Replacing the long-range repulsion in a C₁₂H₁₂ non-Kekulé diradical with one hexagon by a short-range lower bound

The molecule is C₁₂H₁₂, with the SMILES [CH2]C1=CC(=CC=C)C=C([CH2])C1=C. Its 12 carbons, numbered in that order, have one π orbital each, and the 12 bonds are 1–2–…–7, 8–9–10, 11–12, 2–11, 4–8 and 9–11. The Hamiltonian is H = −t Σ hᵢⱼ + U Σ nᵢ↑nᵢ↓ + Σ Vᵢⱼ(nᵢ − 1)(nⱼ − 1), where hᵢⱼ = Σσ (c†ᵢσ cⱼσ + h.c.) hops along a bond. Here t = 2.4 eV and U = 11.26 eV. The geometry is idealized as flat, with bonds of 1.4 Å, regular rings, radial bonds from the rings and 120° angles in the chains; 8–4–5–6 and 4–5–6–7 are trans. The last sum has each pair of atoms once. At r Å apart, Vᵢⱼ is Ohno's form U/√(1 + (Ur/14.4)²) rounded to 0.01 eV, which at the shortest distances gives 7.59 eV at 1.40 Å, 5.25 eV at 2.425 Å and 4.68 eV at 2.80 Å.

E₀ is the lowest energy of this finite Pariser–Parr–Pople model with 12 π electrons. How much of the repulsion can a short-range model keep, while staying below it as an operator?

Bounds are rounded outwards (lower ones down, upper ones up), and the uniform repulsion W is rounded down. Errors come from the printed numbers.

Up to one-body terms the repulsion is ½Σᵢⱼ Vᵢⱼnᵢnⱼ, with Vᵢᵢ = U. Some of its rows are:
atom 1: 11.26, 7.59, 5.25, 3.67, 2.87, 2.77, 2.20, 3.28, 3.67, 2.87, 5.25, 4.68
atom 2: 7.59, 11.26, 7.59, 5.25, 3.67, 3.28, 2.51, 4.68, 5.25, 3.67, 7.59, 5.25
atom 3: 5.25, 7.59, 11.26, 7.59, 5.25, 4.68, 3.28, 5.25, 4.68, 3.28, 5.25, 3.67
atom 4: 3.67, 5.25, 7.59, 11.26, 7.59, 5.25, 3.67, 7.59, 5.25, 3.67, 4.68, 3.28
atom 5: 2.87, 3.67, 5.25, 7.59, 11.26, 7.59, 5.25, 5.25, 3.67, 2.87, 3.28, 2.51
atom 6: 2.77, 3.28, 4.68, 5.25, 7.59, 11.26, 7.59, 3.67, 2.87, 2.31, 2.77, 2.20

Put xᵢ = nᵢ − 1, so that Σxᵢ = 0; all eigenvalues below are on such neutral vectors. If V − W is positive semidefinite on them, dropping ½x·(V − W)x can only lower the energy. This is Onsager's argument, and it leaves the repulsion W and a one-body potential. The simpler model's ground state, tried in the full H, also gives an upper bound. A uniform on-site W can be as large as V's least eigenvalue, 1.641 eV, whose charge pattern is (0.12, −0.43, 0.32, −0.36, 0.14, −0.08, 0.005, 0.29, −0.42, 0.11, 0.49, −0.17). With W = 1.64 eV, the dropped term's mean in H's numerical ground state is spread over V's eigenvectors as follows.

eigenvalue v | ⟨x²⟩ along it | ½(v − 1.64)⟨x²⟩
1.641 | 0.6895 | 0.0003
2.151 | 0.5991 | 0.153
2.483 | 0.5716 | 0.241
2.928 | 0.5578 | 0.359
4.162 | 0.4381 | 0.552
5.004 | 0.3211 | 0.540
5.306 | 0.3537 | 0.648
6.603 | 0.1887 | 0.468
10.951 | 0.1435 | 0.668
12.959 | 0.0906 | 0.513
19.767 | 0.0486 | 0.440

A small semidefinite program then chooses, for each of three ranges, a W that is positive semidefinite on neutral vectors and makes that mean nearly least, and V − W ⪰ 0 is checked exactly after rounding. The longest-ranged W is not shown. The table has each entry where some W isn't 0.

atom or pair | V | W on-site | W up to one bond
1 | 11.26 | 5.02 | 5.07
2 | 11.26 | 0.38 | 3.52
3 | 11.26 | 3.41 | 4.59
4 | 11.26 | 0.29 | 4.72
5 | 11.26 | 3.49 | 2.89
6 | 11.26 | 1.00 | 4.34
7 | 11.26 | 5.16 | 7.75
8 | 11.26 | 3.68 | 4.21
9 | 11.26 | 0.13 | 3.50
10 | 11.26 | 5.13 | 5.11
11 | 11.26 | 1.37 | 4.92
12 | 11.26 | 3.31 | 5.58
1–2 | 7.59 | 0 | 1.06
2–3 | 7.59 | 0 | 1.20
2–11 | 7.59 | 0 | 1.36
3–4 | 7.59 | 0 | 1.65
4–5 | 7.59 | 0 | 1.20
4–8 | 7.59 | 0 | 1.68
5–6 | 7.59 | 0 | 0.43
6–7 | 7.59 | 0 | 2.71
8–9 | 7.59 | 0 | 1.17
9–10 | 7.59 | 0 | 1.06
9–11 | 7.59 | 0 | 1.36
11–12 | 7.59 | 0 | 2.06

Each interacting model's energy is certified by Barta's inequality in Lieb's cone of spin-reflection-positive states, in about 9.3 s. The best determinant found, with Sᶻ = 1, gives −23.097 eV, which is 1.317 eV above the last row's upper bound. Errors are measured from that bound, as shares of this correlation energy.

W | largest eigenvalue of V − W | dropped term's mean in H's state | Σ⟨nᵢ↑nᵢ↓⟩ in the simpler model | E₀ ≥ | E₀ ≤ | lower bound's error
none (Hartree) | 19.77 | 7.866 | degenerate | −34.312 | – | 752%
uniform on-site | 18.13 | 4.582 | 2.51 | −29.932 | −23.171 | 419%
on-site | 17.27 | 3.107 | 2.25 | −28.043 | −23.722 | 276%
up to one bond | 12.67 | 1.456 | 2.15 | −26.030 | −24.207 | 123%
up to two bonds | 9.54 | 0.824 | 2.08 | −25.302 | −24.337 | 67%
all of V | 0.00 | 0.000 | 2.00 | −24.415 | −24.414 | –

Cutting V off in the fluctuations x, while keeping the one-body potential, isn't safe. Taking U alone or U and the bonds' Vᵢⱼ as W leaves least eigenvalues of −9.62 and −11.18 eV in V − W, and gives energies of about −14.175 and −29.536 eV, the first of which is above E₀.